Certifying the spin gap of the cation of 1,2-dimethylenebenzocyclobutene in the Hubbard model

The neutral parent is C₁₀H₈, with the SMILES C=C1C(=C)c2ccccc21. Its 10 carbons, numbered in that order, have one π orbital each, and the 11 bonds are 1–2–3–4, 5–6–7–8–9–10, 2–10, 3–5 and 5–10. The Hamiltonian is H = −t Σ hᵢⱼ + U Σ nᵢ↑nᵢ↓, where hᵢⱼ = Σσ (c†ᵢσ cⱼσ + h.c.) hops along a bond. Here t = 1 and U = 3, so energies are in units of t.

For nine π electrons in this finite lattice model, E(S) is the lowest energy with total spin S. Which spin lies lowest, and by how much?

Bounds are rounded outwards (lower ones down, upper ones up). Gaps and percentages come from the rounded numbers.

The Hückel levels are ±2.481, ±1.618, ±1.170, ±0.689 and ±0.618, so nine free electrons leave an open shell, with one in the orbital at −0.618. Atom by atom, the frontier orbital is (0.51, 0.32, −0.32, −0.51, 0, 0.32, 0.20, −0.20, −0.32, 0) at −0.618. The table has the first four of the five possible spins.

S | multiplets | free electrons | E(S) ≤ (Lanczos vector)
1/2 | 27,720 | −12.53 | −8.002
3/2 | 19,800 | −11.23 | −7.309
5/2 | 4,950 | −9.37 | −6.224
7/2 | 440 | −6.58 | −4.680

The trial states suggest Δ = E(3/2) − E(1/2) ≈ 0.693, but a positive lower bound on Δ needs a lower bound on E(3/2) above −8.002. We minimize ⟨H⟩ over moments for which ⟨A†B⟩ is a positive semidefinite matrix, and verify the dual solution in interval arithmetic. The sector enters as ⟨A†Z⟩ = 0 for Z = Σnᵢ − 9 and the total Sᶻ − S and S⁺, which annihilate a multiplet's top state. Moments are averaged over the symmetry (1↔4, 2↔3, 5↔10, 6↔9, 7↔8). Rung 0 draws A and B from 1, cᵢσ, nᵢ, nᵢ↑nᵢ↓, cᵢ↑cᵢ↓ and the spins Sᵢ, and each later rung adds a family, all together with adjoints, spin-rotated images and i ↔ j.

rung | added | moments | seconds | E(1/2) ≥ | E(3/2) ≥ | Δ ≥ | Δ ≤
0 | – | 325 and 325 | 0.4 | −12.535 | −11.228 | −3.226 | 5.226
1 | nᵢ↓cᵢ↑ on the 10 atoms | 465 and 465 | 0.6 | −8.972 | −8.317 | −0.315 | 1.663
2 | Sᶻᵢcⱼ↑ + S⁻ᵢcⱼ↓ on the 11 bonds | 1053 and 1053 | 3.6 | −8.501 | −7.814 | 0.188 | 1.192
3 | Sᶻᵢcₖ↑ + S⁻ᵢcₖ↓ on the 14 pairs i, k two bonds apart | 2410 and 2410 | 25 | −8.396 | −7.732 | 0.270 | 1.087
4 | c†ⱼ↓cᵢ↑cᵢ↓ on the 11 bonds | 3709 and 3709 | 66 | −8.366 | −7.692 | 0.310 | 1.057
5 | c†ᵢσ cⱼσ′ and cᵢσ cⱼσ′ on the 11 bonds | 4366 and 4366 | 102 | −8.324 | −7.649 | 0.353 | 1.015

Rung 2 is the first to prove Δ > 0, and the last bracket is 96% as wide as the expected gap. For the other spins, rung 1 without the condition on S⁺ gives E(S) ≥ −7.105 for all S ≥ 5/2. So the ground state is a doublet, and these bounds put every other spin at least 0.353 higher. The differences of each rung's two lower bounds, 0.655, 0.687, 0.664, 0.674 and 0.675 from rung 1 on, are only estimates. At rung 2, a rotation-invariant mixture with only ⟨S²⟩ ≥ 15/4 has 532 moments and gives E(3/2) ≥ −8.544, a loss of 0.730. Keeping Sᶻ = 3/2 but dropping the condition on S⁺ gives −7.814, with no loss at these digits.

Some uncertified moments at rung 5, beside the symmetry-averaged trial states', are:

moment | S = 1/2, optimum | S = 1/2, trial | S = 3/2, optimum | S = 3/2, trial
⟨Sᶻ₁⟩ | 0.120 | 0.177 | 0.341 | 0.408
⟨Sᶻ₂⟩ | 0.008 | −0.002 | 0.099 | 0.137
⟨Sᶻ₅⟩ | 0.035 | −0.024 | 0.105 | 0.088
⟨Sᶻ₆⟩ | 0.045 | 0.090 | 0.100 | 0.038
⟨Sᶻ₇⟩ | 0.041 | 0.010 | 0.105 | 0.079
⟨h₁₂⟩ | 1.232 | 1.228 | 0.799 | 0.625
⟨h₂₃⟩ | 0.763 | 0.809 | 0.876 | 1.018
⟨h₂,₁₀⟩ | 0.770 | 0.689 | 0.831 | 0.742
⟨h₅₆⟩ | 1.084 | 1.132 | 1.025 | 1.137
⟨h₅,₁₀⟩ | 0.830 | 0.957 | 0.697 | 0.725
⟨h₆₇⟩ | 1.098 | 1.019 | 1.052 | 1.111
⟨h₇₈⟩ | 1.105 | 1.259 | 1.038 | 1.084
electrons per orbital at −1.618 | 1.882 | 1.885 | 1.840 | 1.864
electrons per orbital at −1.170 | 1.815 | 1.839 | 1.709 | 1.818
electrons per orbital at −0.689 | 1.465 | 1.783 | 1.147 | 1.002
electrons per orbital at −0.618 | 1.281 | 0.981 | 1.045 | 1.037
electrons per orbital at 0.618 | 0.221 | 0.156 | 0.727 | 0.896

For other values of U the first rungs give these lower bounds on Δ.

U | E(1/2) ≤ | E(3/2) ≤ | difference | rung 1 | rung 2 | rung 3
1 | −10.701 | −9.643 | 1.058 | 0.786 | 0.917 | 0.951
2 | −9.197 | −8.345 | 0.852 | 0.189 | 0.521 | 0.581
4 | −7.075 | −6.500 | 0.575 | −0.705 | −0.074 | 0.029
8 | −5.064 | −4.704 | 0.360 | −1.436 | −0.543 | −0.391
16 | −3.752 | −3.556 | 0.196 | −1.737 | −0.734 | −0.548